Eleven impenetrable particles of unequal masses

Point particles of masses 1, 4, 1, 3, 3, 1, 3, 3, 1, 2 and 4 keep that order in a hard box of length 1. H = −Σ(1/mᵢ)∂ᵢ², and ψ vanishes at every contact, so this is a billiard in an 11-simplex. Bound its ground energy E, in units of π².

Bounds are rounded outwards (lower ones down, upper ones up). Percentages come from the printed bounds.

Equal masses m are free fermions with E = 506/m, and adding mass lowers E, so 253/2 ≤ E ≤ 506.

Let s₀, …, s₁₁ be the gaps. Their product φ is positive, and its local energy Hφ/φ, whose minimum is a lower bound (Barta), is 2/(s₀s₁) + 1/(2s₁s₂) + 2/(s₂s₃) + 2/(3s₃s₄) + 2/(3s₄s₅) + 2/(s₅s₆) + 2/(3s₆s₇) + 2/(3s₇s₈) + 2/(s₈s₉) + 1/(s₉s₁₀) + 1/(2s₁₀s₁₁). Apply AM–GM with the weights (8, 2, 7, 3, 3, 7, 3, 3, 6, 4, 4)/50. The resulting monomial is least at s = (8, 10, 9, 10, 6, 10, 10, 6, 9, 10, 8, 4)/100, so π²E ≥ 8×50³/(4⁴·6¹⁸·7¹⁴·8³⁰·9³⁰·10⁵⁰·16⁴)^(1/50), or E ≥ 169.8.

Dropping the kinetic energy of every (k + 1)-th particle turns it into a wall that may stand anywhere. A block between walls costs e/length², and by Hölder the blocks together cost at least (Σ∛e)³. Unequal blocks are triangles and tetrahedra, certified by finite elements. Their e and all cube roots are rounded down.

k | frozen particles | blocks' masses and e | cost
1 | 1, 3, 5, 7, 9, 11 | (4) 1/4; (3) 1/3; (1) 1; (3) 1/3; (2) 1/2 | (0.629 + 0.693 + 1 + 0.693 + 0.793)³ ≥ 55.21
1 | 2, 4, 6, 8, 10 | (1) 1; (1) 1; (3) 1/3; (3) 1/3; (1) 1; (4) 1/4 | (1 + 1 + 0.693 + 0.693 + 1 + 0.629)³ ≥ 126.1
2 | 1, 4, 7, 10 | (4, 1) 2.812; (3, 1) 3.111; (3, 1) 3.111; (4) 1/4 | (1.411 + 1.459 + 1.459 + 0.629)³ ≥ 121.8
2 | 2, 5, 8, 11 | (1) 1; (1, 3) 3.111; (1, 3) 3.111; (1, 2) 3.643 | (1 + 1.459 + 1.459 + 1.538)³ ≥ 162.4
2 | 3, 6, 9 | (1, 4) 2.812; (3, 3) 5/3; (3, 3) 5/3; (2, 4) 1.821 | (1.411 + 1.185 + 1.185 + 1.221)³ ≥ 125.1
3 | 1, 5, 9 | (4, 1, 3) 6.515; (1, 3, 3) 7.330; (2, 4) 1.821 | (1.867 + 1.942 + 1.221)³ ≥ 127.2
3 | 2, 6, 10 | (1) 1; (1, 3, 3) 7.330; (3, 3, 1) 7.330; (4) 1/4 | (1 + 1.942 + 1.942 + 0.629)³ ≥ 167.5
3 | 3, 7, 11 | (1, 4) 2.812; (3, 3, 1) 7.330; (3, 1, 2) 7.924 | (1.411 + 1.942 + 1.993)³ ≥ 152.7
3 | 4, 8 | (1, 4, 1) 10.34; (3, 1, 3) 7.028; (1, 2, 4) 7.518 | (2.178 + 1.915 + 1.958)³ ≥ 221.5

Each particle moves in k of its k + 1 rows, so E ≥ 55.21 + 126.1 ≥ 181.3, E ≥ (121.8 + 162.4 + 125.1)/2 ≥ 204.6 and E ≥ (127.2 + 167.5 + 152.7 + 221.5)/3 ≥ 222.9. From above, try Πsᵃ, with a power a for each gap.

gap | adjacent Σ1/m | a | Σ(1/m)/(2a − 1) | mean s
s₀ | 1 | 3/2 | 1/2 | 4/45.5 = 0.088
s₁ | 1 + 1/4 = 5/4 | 3/2 | 5/8 | 4/45.5 = 0.088
s₂ | 1/4 + 1 = 5/4 | 3/2 | 5/8 | 4/45.5 = 0.088
s₃ | 1 + 1/3 = 4/3 | 3/2 | 2/3 | 4/45.5 = 0.088
s₄ | 1/3 + 1/3 = 2/3 | 5/4 | 4/9 | 3.5/45.5 = 0.077
s₅ | 1/3 + 1 = 4/3 | 3/2 | 2/3 | 4/45.5 = 0.088
s₆ | 1 + 1/3 = 4/3 | 3/2 | 2/3 | 4/45.5 = 0.088
s₇ | 1/3 + 1/3 = 2/3 | 5/4 | 4/9 | 3.5/45.5 = 0.077
s₈ | 1/3 + 1 = 4/3 | 3/2 | 2/3 | 4/45.5 = 0.088
s₉ | 1 + 1/2 = 3/2 | 3/2 | 3/4 | 4/45.5 = 0.088
s₁₀ | 1/2 + 1/4 = 3/4 | 5/4 | 1/2 | 3.5/45.5 = 0.077
s₁₁ | 1/4 | 1 | 1/4 | 3/45.5 = 0.066

With Σ(2a + 1) = 45.5 and the fourth column's sum, Dirichlet's integral gives π²E ≤ 44.5×43.5×(245/36)/4. A polynomial factor improves on it:

degree | terms | E ≤ | excess over 222.9 | time
0 | 1 | 333.7 | 50% | 9 ms
1 | 12 | 328.8 | 48% | 10 ms
2 | 78 | 302.6 | 36% | 20 ms
3 | 364 | 295.6 | 33% | 0.4 s

So 222.9 ≤ E ≤ 295.6, where the lower bound is that of k = 3. The last trial state has the mean gaps (0.083, 0.089, 0.089, 0.091, 0.074, 0.091, 0.091, 0.074, 0.092, 0.095, 0.076, 0.055).